Band bottom of a tetragonal array of quantum dots with space group P4/nmm

A particle in the infinite continuum has H = −∇²/(4π²) + V. The cell is spanned by perpendicular vectors of lengths 1, 1 and 1.5. With centres in fractional coordinates, V = −0.5 in balls of radius 0.31 centred at (1/4, 1/4, 0.6) and (3/4, 3/4, 0.4); and V = 0 elsewhere. Bound its least energy E₀.

Bounds are rounded outwards (lower ones down, upper ones up), and each term in a sum's upper bound is rounded up. Percentage widths come from the printed numbers.

The balls fill f = 2×(4π/3)×0.31³/1.5 ≈ 0.166384 of the cell. So ⟨V⟩ ≈ −0.083192, its variance is σ² ≈ 0.03468, and −0.5 ≤ E₀ ≤ −0.0831. Wave vectors are listed in the reciprocal basis, so exp(2πi G·r) is periodic for integers G = (h, j, l), and |G|² = h² + j² + (4/9)l². The ground state is periodic, and every wave but the constant has kinetic energy t = |G|² ≥ 4/9. Temple's bound is ⟨V⟩ − σ²/(4/9 − 0.5 − ⟨V⟩) ≥ −1.34, no better than min V. Capping all those t at 4/9 lowers H to 4/9 + V minus 4/9 times the projector on the constant. So E is a lower bound if 4/9 + V − E is positive, with harmonic mean at least 4/9. At E = −0.2221 that mean is 1/(0.166384/(4/9 − 0.2779) + 0.833616/(4/9 + 0.2221)) ≈ 0.44451.

The Fourier coefficients are V(G) = V f F S, where F = 3(sin x − x cos x)/x³ at x = 2π|G| × radius, and S is the mean of exp(−2πi G·r) over the centres. Let w sum |V(G)|² over a set of equivalent G, so that by Parseval the w total σ². Among the first shells, it vanishes for (1, 0, 0). Off the constant, H ≥ t − 0.5, so by the Schur complement any E below −1/18 with Σ w/(t − 0.5 − E) ≤ ⟨V⟩ − E is a lower bound. Try E = −0.1595, with F and w calculated from unrounded values:

G | count | t | x | F | S | w | w/(t − 0.3405) ≤
(0, 0, 1) | 2 | 4/9 | 1.30 | 0.841 | −0.809 | 0.006411 | 0.06168
(1, 0, 1) | 8 | 13/9 | 2.34 | 0.549 | 0.588 | 0.005766 | 0.00523
(0, 0, 2) | 2 | 16/9 | 2.60 | 0.469 | 0.309 | 0.000291 | 0.00021
(1, 1, 0) | 4 | 2 | 2.75 | 0.420 | −1 | 0.004891 | 0.00295
(1, 1, 1) | 8 | 22/9 | 3.05 | 0.332 | 0.809 | 0.003999 | 0.00191
(1, 0, 2) | 8 | 25/9 | 3.25 | 0.274 | −0.951 | 0.003758 | 0.00155
(1, 1, 2) | 8 | 34/9 | 3.79 | 0.134 | −0.309 | 9.52×10⁻⁵ | 0.00003

The remaining 0.00947, or 27% of σ², has t ≥ 4 and adds at most 0.00259. The total, 0.07615, is under ⟨V⟩ − E ≥ 0.07630, so E₀ ≥ −0.1595, which beats −0.2221.

In real space, cut out a ball of radius 0.384 around each dot, with a free (Neumann) wall, which can only lower the energy. These don't overlap, and H ≥ 0 between them. At E = −0.2737 the radial solution sin(qr)/r has q ≈ 2.989, no node, and u′/u ≈ −0.981 at r = 0.31. The outer solution, with decay rate 3.287 and no slope at the wall, has the lower value −0.982 there. Joined, they make a positive u with Hu ≥ Eu, so E₀ ≥ −0.2737, which is no better than −0.1595.

Now keep all waves below t = Λ, and write [g] for a function's matrix in them. Schur's bound subtracts ([V²] − [V]²)/(Λ − 0.5 − E) from [V]. Capping the kinetic energy at Λ replaces [V] by [1/(Λ + V − E)]⁻¹ − Λ + E, since a positive g is at least [1/g]⁻¹. Either way, E is a lower bound if t plus that matrix has no eigenvalue below E.

waves | Λ | Ritz (upper) | Schur | capped | width/(⟨V⟩ − E₀) | time
1 | 4/9 | −0.08 | −0.26 | −0.23 | 512% | 4 ms
17 | 2 | −0.102 | −0.124 | −0.121 | 65% | 5 ms
45 | 4 | −0.1115 | −0.1154 | −0.1151 | 12% | 8 ms
145 | 76/9 | −0.1119 | −0.1134 | −0.1134 | 5.1% | 35 ms
375 | 16 | −0.11241 | −0.11287 | −0.11286 | 1.5% | 0.3 s
1009 | 265/9 | −0.11249 | −0.11268 | −0.11268 | 0.65% | 3.3 s

So −0.11268 ≤ E₀ ≤ −0.11249. The table's percentages take ⟨V⟩ − E₀ as 0.029298. From 145 waves on, the width falls about as Λ^−1.7. The Ritz state has kinetic energy 0.034, and 29% of its weight in the balls, which fill 17%.

Second-order perturbation theory has Σw/t ≈ 0.01442 + 0.00399 + 0.00016 + 0.00245 + 0.00164 + 0.00135 + 0.00003, plus at most 0.00237. Its energy, in [−0.1097, −0.1072], is provably too high.

At other strengths:

V scaled by | ⟨V⟩ | capped, one wave | E₀ from 375 waves
−1 | 0.0832 | 0.0409 | [0.06281, 0.06304]
0.25 | −0.0208 | −0.0268 | [−0.02244, −0.02240]
1 | −0.0832 | −0.2221 | [−0.11286, −0.11241]
4 | −0.3328 | −1.6455 | [−0.8785, −0.8696]